# A lower bound from local energies: one C–C σ bond and one C–H σ bond of methyloxirane with its C1–C2 bond stretched to 2.60 Å

Methyloxirane (C₃H₆O, SMILES CC1CO1, with its heavy atoms numbered from the left), with its C1–C2 bond stretched from 1.51 to 2.60 Å. Bond lengths in Å: C1–H7 1.09. We keep 4 electrons in 4 atom-centred combinations of RHF/6-31G* orbitals, and freeze the other 28. They are 1 = sp(C1→H7), 2 = s(H7), 3 = sp(C1→C2), 4 = sp(C2→C1). Only the Coulomb integrals (pp|qq) and the larger exchange integrals (pq|pq) are kept, and the mean field of the others is included in h. Off-diagonal elements of h that are smaller than 30 millihartree are dropped.

H = Σ h_pq E_pq + ½ Σ (pq|rs) (E_pq E_rs − δ_qr E_ps), where E_pq = a†_p↑ a_q↑ + a†_p↓ a_q↓. It is defined by these rounded integrals, in units of 5 millihartree, with h_pq = h_qp and (pq|rs) = (qp|rs) = (rs|pq). Any others are zero.
h11 = −348, h22 = −278, h33 = −319, h44 = −236, h12 = −81, h13 = −9, h34 = −21
(11|11) = 160, (11|22) = 99, (11|33) = 113, (11|44) = 47, (22|22) = 164, (22|33) = 70, (22|44) = 37, (33|33) = 117, (33|44) = 58, (44|44) = 128
(13|13) = 11

Proved bounds are rounded outwards, and the gaps between them come from the printed numbers. Means, estimates and other approximate numbers below are rounded one at a time, so a list of them can miss its exact total in the last digit, and one that shows as zero may just be small. The bounds and gains that are used to compare choices come from unrounded coefficients, so a proof with rounded ones can differ from them. Choices that are combined are tuned again together, so their gains do not simply add.

The aim is to bound the lowest energy E with two up and two down electrons from below, using only a guess at the sizes of the ground state's amplitudes.

## A trial state

For an upper bound use a Gutzwiller state ψ. Start from the determinant with these molecular orbitals, given as unnormalized combinations of orbitals 1 to 4:
two electrons in each of (47, 50, 4, −2) and (1, −1, 27, 50)
Expand it in occupations of the original orbitals, and multiply each term by g_p for every doubly occupied p, with g = (1, 0.7, 0.85, 0.3).
Let z1 be the number of electrons in orbital 1 minus one, m1 its up electrons minus its down electrons, and so on. Summing exactly over the determinants of ψ gives, after rounding,
⟨z⟩ ≈ (0.09, −0.09, −0.04, 0.04)
⟨z²⟩ ≈ (0.42, 0.42, 0.21, 0.21)
The off-diagonal elements of h contribute −193.45 to its energy and the rest of H −725.24, both rounded up, so E ≤ −918.69.

## One square for each pair of determinants

Choose any positive number u_I for each determinant I. If H connects I and J by the element t, take the vector v = u_J |I⟩ ± u_I |J⟩, with the sign of t. The nonnegative operator |t| v v†/(u_I u_J) has that same element, and has |t| u_J/u_I and |t| u_I/u_J on its diagonal. Subtracting one of these for every such pair leaves a diagonal operator, with the values
e_I = H_II − Σ_J |H_IJ| u_J/u_I, summed over J ≠ I.
So E is at least the lowest of these local energies, which is Barta's inequality. The off-diagonal elements of H are the h_pq, for an electron that moves between p and q, and the exchange integrals (pq|pq), for two opposite spins that change places or a pair that moves. Measure the local energies from −768, the lowest H_II, and write a determinant by what each orbital holds.

Taking every u = 1 gives Gershgorin's bound.

The lowest local energies are those of these determinants, and of any with the same sum:
|↑↓↑↓⟩: 0 − 2·81 − 2·21 = −204
|↑↓↓↑⟩: 11 − 2·81 − 2·21 − 2·9 − 11 = −222
|20↑↓⟩: 44 − 2·81 − 2·21 − 9 = −169
So E ≥ −768 − 222 = −990. The mean local energy, weighted by u², is about −73.97.
That mean is the energy of u itself when the signs are ignored, so no choice of u can give a bound above it.

## Improving the guess

Raising u for a determinant raises its own local energy and lowers its neighbours'. So u should grow where the local energy is lowest. Take u to be a product of factors g^f, like a Jastrow factor, where each f is a simple function of the occupations. These are the families to try:
- each orbital's charge: z1, z2, z3, z4
- Gutzwiller factors: z1², z2², z3², z4²
- spins across the strong hops: m1 m2
- charges across the strong hops: z1 z2
- both ends of a strong hop charged: z1² z2²
- other pairs of charges: z1 z3, z1 z4, z2 z3, z3 z4
- other coupled spins: m1 m3, m3 m4
A family is promising if it accounts for much of the variation in the local energy. So each round shows the share of its variance, weighted by u², that a least-squares fit gains from the family. But the bound depends only on the lowest local energies, so a family helps only if it tells those determinants from their neighbours. The last column is the lowest local energy with that family added, when all the g are tuned to make it highest (computed, not proved). We take the best by that column, for up to four rounds. After each choice we tune the g with a preference for values near 1, round them, and then adjust them in steps of 0.01 to raise the bound. That preference, as well as the rounding, can leave the bound below the value in the table.

## Round 1

| family | share of the variance | lowest local energy |
| --- | --- | --- |
| each orbital's charge | 8% | −222.0 |
| Gutzwiller factors | 26% | −191.9 |
| spins across the strong hops | 33% | −194.6 |
| charges across the strong hops | 23% | −198.3 |
| both ends of a strong hop charged | 1% | −198.3 |
| other pairs of charges | 49% | −189.9 |
| other coupled spins | 33% | −187.8 |

Take other coupled spins. Tuning, rounding and adjusting the g gives
u = 0.99^(m1 m3) · 0.58^(m3 m4)

The lowest local energies are those of these determinants, and of any with the same sum, where the ratios are shown rounded:
|↑↓↑↓⟩: 0 − 162·1.0101 − 42·0.5859 ≈ −188.24
|↑↓↓↑⟩: 11 − 162·0.9900 − 60·0.5742 − 11·0.3364 ≈ −187.53
|2002⟩: 76 − 173·1.00000 − 42·1.72414 − 18·1.01010 ≈ −187.60
So E ≥ −768 − 188.25 = −956.25. The mean local energy, weighted by u², is about −103.12.

## Round 2

| family | share of the variance | lowest local energy |
| --- | --- | --- |
| each orbital's charge | 8% | −184.0 |
| Gutzwiller factors | 24% | −178.7 |
| spins across the strong hops | 18% | −184.4 |
| charges across the strong hops | 2% | −186.4 |
| both ends of a strong hop charged | 9% | −185.8 |
| other pairs of charges | 44% | −180.4 |

Take Gutzwiller factors. Tuning, rounding and adjusting the g gives
u = 0.34^(m3 m4) · 1.1^(z1²) · 0.8^(z2²) · 1.62^(z3²) · 1.51^(z4²)

The lowest local energies are those of these determinants, and of any with the same sum, where the ratios are shown rounded:
|↑↓↓↑⟩: 11 − 162·0.8800 − 42·0.8317 − 18·0.6059 − 11·0.1156 ≈ −178.67
|20↑↓⟩: 44 − 162·1.1364 − 42·0.8317 − 9·0.5007 ≈ −179.53
|2002⟩: 76 − 162·1.13636 − 42·1.20235 − 11·1.00000 − 18·0.56117 ≈ −179.69
So E ≥ −768 − 179.7 = −947.7. The mean local energy, weighted by u², is about −104.40.

## Round 3

| family | share of the variance | lowest local energy |
| --- | --- | --- |
| each orbital's charge | 6% | −167.9 |
| spins across the strong hops | 0% | −178.7 |
| charges across the strong hops | 44% | −170.8 |
| both ends of a strong hop charged | 1% | −173.0 |
| other pairs of charges | 47% | −162.6 |

Take other pairs of charges. Tuning, rounding and adjusting the g gives
u = 1.02^(m1 m3) · 0.29^(m3 m4) · 0.98^(z1²) · 0.91^(z2²) · 0.91^(z3²) · 0.98^(z4²) · 1.64^(z1 z3) · 1.3^(z1 z4) · 1.42^(z2 z3) · 0.48^(z3 z4)

The lowest local energies are those of these determinants, and of any with the same sum, where the ratios are shown rounded:
|↑↓↑↓⟩: 0 − 162·0.8743 − 42·0.5282 ≈ −163.82
|↑↓↓↑⟩: 11 − 162·0.9096 − 42·0.5496 − 18·0.1609 − 11·0.0841 ≈ −163.26
|2002⟩: 76 − 162·0.9962 − 42·1.6489 − 18·0.4688 − 11·0.0676 ≈ −163.82
So E ≥ −768 − 163.83 = −931.83. The mean local energy, weighted by u², is about −143.71.

## Round 4

| family | share of the variance | lowest local energy |
| --- | --- | --- |
| each orbital's charge | 23% | −153.0 |
| spins across the strong hops | 0% | −162.6 |
| charges across the strong hops | 0% | −162.6 |
| both ends of a strong hop charged | 1% | −161.4 |

Take each orbital's charge. Tuning, rounding and adjusting the g gives
u = 1.02^(m1 m3) · 0.3^(m3 m4) · 1.07^(z1²) · 0.77^(z2²) · 0.88^(z3²) · 0.99^(z4²) · 1.55^(z1 z3) · 1.18^(z1 z4) · 1.48^(z2 z3) · 0.5^(z3 z4) · 1.08^(z1) · 0.95^(z2) · 0.95^(z3) · 1.05^(z4)

The lowest local energies are those of these determinants, and of any with the same sum, where the ratios are shown rounded:
|02↑↓⟩: 93 − 81·1.4074 − 81·1.3528 − 21·0.5329 − 21·0.5128 − 9·0.1895 ≈ −154.24
|0022⟩: 135 − 11·15.767 − 18·6.408 ≈ −153.78
|2020⟩: 141 − 162·1.203 − 42·2.382 ≈ −153.93
So E ≥ −768 − 154.25 = −922.25. The mean local energy, weighted by u², is about −144.50.

## Where the slack is

The bound is about 3.56 below the upper bound. In ψ the squares account for 1.85 of that, and local energies above the lowest for 1.71. A perfect u would make all the local energies equal, and give about −919.43 (computed, not proved), which is the lowest energy if every off-diagonal element of H is made negative. The rest of the way to E is the price of ignoring the signs, which can't all be favourable around every loop of moves.

## Result

So −922.25 ≤ E ≤ −918.69 is proved for this Hamiltonian. The window is 3.56 wide (about 18 millihartree). Diagonalizing in floating point gives E ≈ −919.25, which isn't part of the proof.

# The same method for one C–C σ bond and one C–H σ bond of cycloheptatriene with its C4–H11 bond stretched to 2.05 Å

Cycloheptatriene (C₇H₈, SMILES C1=CC=CC=CC1, with its heavy atoms numbered from the left), with its C4–H11 bond stretched from 1.08 to 2.05 Å. Bond lengths in Å: C3–C4 1.35. We keep 4 electrons in 4 atom-centred combinations of RHF/6-31G orbitals, and freeze the other 46. They are 1 = sp(C3→C4), 2 = sp(C4→C3), 3 = sp(C4→H11), 4 = s(H11). Only the Coulomb integrals (pp|qq) and the larger exchange integrals (pq|pq) are kept, and the mean field of the others is included in h.

H = Σ h_pq E_pq + ½ Σ (pq|rs) (E_pq E_rs − δ_qr E_ps), where E_pq = a†_p↑ a_q↑ + a†_p↓ a_q↓. It is defined by these rounded integrals, in units of 5 millihartree, with h_pq = h_qp and (pq|rs) = (qp|rs) = (rs|pq). Any others are zero.
h11 = −308, h22 = −359, h33 = −335, h44 = −242, h12 = −121, h13 = 4, h14 = −5, h23 = −14, h34 = −24
(11|11) = 168, (11|22) = 110, (11|33) = 76, (11|44) = 40, (22|22) = 170, (22|33) = 120, (22|44) = 49, (33|33) = 132, (33|44) = 62, (44|44) = 126
(23|23) = 12

The aim is to bound the lowest energy E with two up and two down electrons from below, using only a guess at the sizes of the ground state's amplitudes.

## A trial state

For an upper bound use a Gutzwiller state ψ. Start from the determinant with these molecular orbitals, given as unnormalized combinations of orbitals 1 to 4:
two electrons in each of (50, 45, 1, −1) and (−1, 1, 23, 50)
Expand it in occupations of the original orbitals, and multiply each term by g_p for every doubly occupied p, with g = (0.8, 1, 1, 0.25).
Summing exactly over the determinants of ψ gives, after rounding,
⟨z⟩ ≈ (0.00, 0.01, −0.04, 0.03)
⟨z²⟩ ≈ (0.44, 0.44, 0.20, 0.20)
The off-diagonal elements of h contribute −279.696 to its energy and the rest of H −753.438, both rounded up, so E ≤ −1033.13.

## One square for each pair of determinants

The off-diagonal elements of H are the h_pq, for an electron that moves between p and q, and the exchange integrals (pq|pq), for two opposite spins that change places or a pair that moves. Measure the local energies from −799, the lowest H_II, and write a determinant by what each orbital holds.

Taking every u = 1 gives Gershgorin's bound.

The lowest local energies are those of these determinants, and of any with the same sum:
|↑↓↓↑⟩: 0 − 2·121 − 2·24 − 2·4 = −298
|↑↓↑↓⟩: 12 − 2·121 − 2·24 − 2·14 − 12 − 2·5 = −328
|0202⟩: 89 − 2·121 − 2·24 − 2·14 − 12 − 2·5 = −251
So E ≥ −799 − 328 = −1127. The mean local energy, weighted by u², is about −148.50.

## Improving the guess

Take u to be a product of factors g^f, like a Jastrow factor, where each f is a simple function of the occupations. These are the families to try:
- each orbital's charge: z1, z2, z3, z4
- Gutzwiller factors: z1², z2², z3², z4²
- spins across the strong hops: m1 m2
- charges across the strong hops: z1 z2
- both ends of a strong hop charged: z1² z2²
- other pairs of charges: z1 z3, z2 z3, z2 z4, z3 z4
- other coupled spins: m1 m3, m1 m4, m2 m3, m3 m4
The last column is the lowest local energy with that family added, when all the g are tuned to make it highest (computed, not proved).

## Round 1

| family | share of the variance | lowest local energy |
| --- | --- | --- |
| each orbital's charge | 3% | −328.0 |
| Gutzwiller factors | 17% | −291.8 |
| spins across the strong hops | 37% | −287.9 |
| charges across the strong hops | 31% | −296.6 |
| both ends of a strong hop charged | 0% | −295.1 |
| other pairs of charges | 54% | −289.9 |
| other coupled spins | 42% | −276.0 |

Take other coupled spins. Tuning, rounding and adjusting the g gives
u = 1.79^(m1 m3) · 1.61^(m1 m4) · 1.11^(m2 m3) · 0.61^(m3 m4)

The lowest local energies are those of these determinants, and of any with the same sum, where the ratios are shown rounded:
|↑↓↓↑⟩: 0 − 242·1.00162 − 56·0.61099 ≈ −276.61
|↑↓↑↓⟩: 12 − 242·0.99838 − 48·0.60901 − 28·0.37827 − 10·0.54866 − 12·0.11613 ≈ −276.31
|0202⟩: 89 − 254·1.00 − 48·1.64 − 28·0.90 − 10·0.62 ≈ −275.12
So E ≥ −799 − 276.61 = −1075.61. The mean local energy, weighted by u², is about −189.56.

## Round 2

| family | share of the variance | lowest local energy |
| --- | --- | --- |
| each orbital's charge | 2% | −273.3 |
| Gutzwiller factors | 19% | −268.5 |
| spins across the strong hops | 17% | −270.2 |
| charges across the strong hops | 6% | −272.3 |
| both ends of a strong hop charged | 6% | −271.4 |
| other pairs of charges | 55% | −269.4 |

Take Gutzwiller factors. Tuning, rounding and adjusting the g gives
u = 1.46^(m1 m3) · 1.18^(m1 m4) · 1.22^(m2 m3) · 0.52^(m3 m4) · 0.65^(z1²) · 1.39^(z2²) · 0.93^(z3²) · 1.87^(z4²)

The lowest local energies are those of these determinants, and of any with the same sum, where the ratios are shown rounded:
|↑↓↓↑⟩: 0 − 242·0.9163 − 48·0.9171 − 8·0.3188 ≈ −268.32
|↑↓↑↓⟩: 12 − 242·0.89088 − 48·0.89170 − 28·0.56170 − 10·0.51084 − 12·0.12685 ≈ −268.75
|0202⟩: 89 − 242·1.1068 − 48·1.1058 − 28·0.6341 − 12·1.0000 − 10·0.6972 ≈ −268.65
So E ≥ −799 − 268.76 = −1067.76. The mean local energy, weighted by u², is about −167.09.

## Round 3

| family | share of the variance | lowest local energy |
| --- | --- | --- |
| each orbital's charge | 2% | −262.8 |
| spins across the strong hops | 0% | −268.5 |
| charges across the strong hops | 40% | −254.4 |
| both ends of a strong hop charged | 0% | −257.1 |
| other pairs of charges | 42% | −243.5 |

Take other pairs of charges. Tuning, rounding and adjusting the g gives
u = 1.47^(m1 m3) · 1.16^(m1 m4) · 1.28^(m2 m3) · 0.43^(m3 m4) · 0.82^(z1²) · 1.09^(z2²) · 0.82^(z3²) · 0.86^(z4²) · 1.48^(z1 z3) · 1.66^(z2 z3) · 1.24^(z2 z4) · 0.51^(z3 z4)

The lowest local energies are those of these determinants, and of any with the same sum, where the ratios are shown rounded:
|↑↓↑↓⟩: 12 − 242·0.9028 − 48·0.6006 − 28·0.2016 − 10·0.2393 − 12·0.0856 ≈ −244.37
|↑↓02⟩: 62 − 121·0.9881 − 121·0.8085 − 24·1.6988 − 24·1.6651 − 14·0.3719 − 5·0.3286 − 4·0.3984 ≈ −244.57
|0202⟩: 89 − 242·1.0120 − 48·1.5213 − 28·0.4032 − 10·0.3397 − 12·0.0772 ≈ −244.54
So E ≥ −799 − 244.57 = −1043.57. The mean local energy, weighted by u², is about −232.95.

## Round 4

| family | share of the variance | lowest local energy |
| --- | --- | --- |
| each orbital's charge | 9% | −240.2 |
| spins across the strong hops | 0% | −243.5 |
| charges across the strong hops | 0% | −243.5 |
| both ends of a strong hop charged | 3% | −241.3 |

Take each orbital's charge. Tuning, rounding and adjusting the g gives
u = 1.45^(m1 m3) · 1.12^(m1 m4) · 1.31^(m2 m3) · 0.42^(m3 m4) · 0.79^(z1²) · 1.12^(z2²) · 0.79^(z3²) · 0.83^(z4²) · 1.51^(z1 z3) · 1.7^(z2 z3) · 1.24^(z2 z4) · 0.49^(z3 z4) · 0.93^(z1) · 0.94^(z2) · 1.13^(z4)

The lowest local energies are those of these determinants, and of any with the same sum, where the ratios are shown rounded:
|↑↓↑↓⟩: 12 − 121·0.9049 − 121·0.8858 − 24·0.6426 − 24·0.5033 − 14·0.2101 − 14·0.1856 − 5·0.2585 − 12·0.0839 − 5·0.1751 ≈ −240.89
|02↑↓⟩: 62 − 121·1.1314 − 121·1.1051 − 24·0.6995 − 24·0.4516 − 14·0.2087 − 5·0.2020 − 4·0.2051 ≈ −241.00
|0202⟩: 89 − 242·1.01522 − 48·1.42960 − 28·0.40832 − 10·0.29328 − 12·0.07751 ≈ −240.60
So E ≥ −799 − 241 = −1040. The mean local energy, weighted by u², is about −234.14.

## Where the slack is

The bound is about 6.87 below the upper bound. In ψ the squares account for 5.61 of that, and local energies above the lowest for 1.25. Rounding accounts for the remaining 0.01. A perfect u would make all the local energies equal, and give about −1036.36 (computed, not proved), which is the lowest energy if every off-diagonal element of H is made negative. The rest of the way to E is the price of ignoring the signs, which can't all be favourable around every loop of moves.

## Result

So −1040.00 ≤ E ≤ −1033.13 is proved for this Hamiltonian. The window is 6.87 wide (about 34 millihartree). Diagonalizing in floating point gives E ≈ −1033.66, which isn't part of the proof.